Sharing out the kinetic energy in He₂H₂⁵⁺ as a piece of the diamond lattice

Nuclei 1–4, of charges 2, 1, 1, 2, are fixed at (0,1,0), (1,0,1), (2,1,2) and (3,2,1), in units of 1/√3. An electron in ℝ³, at distances r₁, …, r₄ from them, has H = −½Δ − 2/r₁ − 1/r₂ − 1/r₃ − 2/r₄ in atomic units. How well do fragments of fewer than 4 nuclei bound its ground energy E from below?

Bounds are rounded outwards (lower ones down, upper ones up). Gaps, and the percentages of them closed, come from the printed bounds.

The point group C₂ makes the sites within {1,4} and {2,3} equivalent. The distances are
site | to 1 | to 2 | to 3 | to 4
1 | 0 | 1 | 1.63 | 1.91
2 | 1 | 0 | 1 | 1.63

If H is an average of Hamiltonians with charges on fewer sites, E is at least the average of their ground energies, since H's ground state is a trial state for each of these fragments. If each fragment's weight is shared among its images under C₂, it's enough to match the total charges 4 on {1,4} and 2 on {2,3}. Single atoms do best with charge 6 each and the weights 2/3 and 1/3, which gives E ≥ −18. For more sites, a search with linear programs picks weights, and charges in steps of 0.5. Pairs are certified in spheroidal coordinates, larger fragments by Birman–Schwinger.

With nearest-neighbour pairs:
−½Δ − 4/r₁ − 2/r₂ (sites 1 apart) ≥ −10.049, weight 1
Its images average to H, so E ≥ −10.049.

With all pairs:
−½Δ − 3/r₁ − 3/r₃ (sites 1.63 apart) ≥ −6.573, weight 2/3
−½Δ − 3/r₁ − 3/r₄ (sites 1.91 apart) ≥ −6.197, weight 1/3
The charges add up: (2/3)(3) + (1/3)(6) = 4 on {1,4}; (2/3)(3) = 2 on {2,3}. So E ≥ −(2/3)(6.573) − (1/3)(6.197) ≥ −6.448.

With triples:
−½Δ − 2/r₁ − 1.5/r₂ − 2/r₃ (sites 1, 1.63, 1 apart) ≥ −5.422, weight 1/11
−½Δ − 1.5/r₁ − 1.5/r₂ − 2/r₄ (sites 1, 1.91, 1.63 apart) ≥ −4.152, weight 3/11
−½Δ − 2/r₁ − 2/r₂ − 2.5/r₄ ≥ −5.999, weight 7/11
The charges add up: (1/11)(2) + (3/11)(3.5) + (7/11)(4.5) = 4 on {1,4}; (1/11)(3.5) + (3/11)(1.5) + (7/11)(2) = 2 on {2,3}. So E ≥ −(1/11)(5.422) − (3/11)(4.152) − (7/11)(5.999) ≥ −5.443.

All 4 nuclei together, with 12 Sturmian shells each, give −5.160 ≤ E ≤ −5.145 in 2.9 s. Gaps are measured from −5.145.
fragments | site sets tried | lower | gap/(−E) | previous gap closed | added time
atoms | 2 | −18 | 250% | – | –
nearest-neighbour pairs | 2 | −10.049 | 95% | 62% | 0.2 s
all pairs | 4 | −6.448 | 25% | 73% | 90 ms
triples | 2 | −5.443 | 5.8% | 77% | 6.7 s

By weight, the chosen pairs are 1.72 apart, against 1.36 over all 6 pairs. Searching again without one pair and its equivalents takes −6.448 to −9.231 for {1,4} and −6.865 for {1,3}. The pair bound lets each fragment choose its own state, with these uncertified moments:
state | ⟨−½Δ⟩ | ⟨1/r⟩ at 1,4 | ⟨1/r⟩ at 2,3
{1,3}, charges 3, 3 | 3.96 | 1.76 | 1.76
{1,4}, charges 3, 3 | 4.09 | 1.71 | –
all 4 | 1.8 | 1.18 | 1.10
On average they pay 4.00 of kinetic energy for 10.4 of attraction, where the real state pays 1.8 for 6.9.

The nuclei repel by at least 9.538, so the −10.049 from nearest-neighbour pairs, unlike the atoms' bound, puts this geometry above −2, the energy of He⁺ and 3 distant bare nuclei.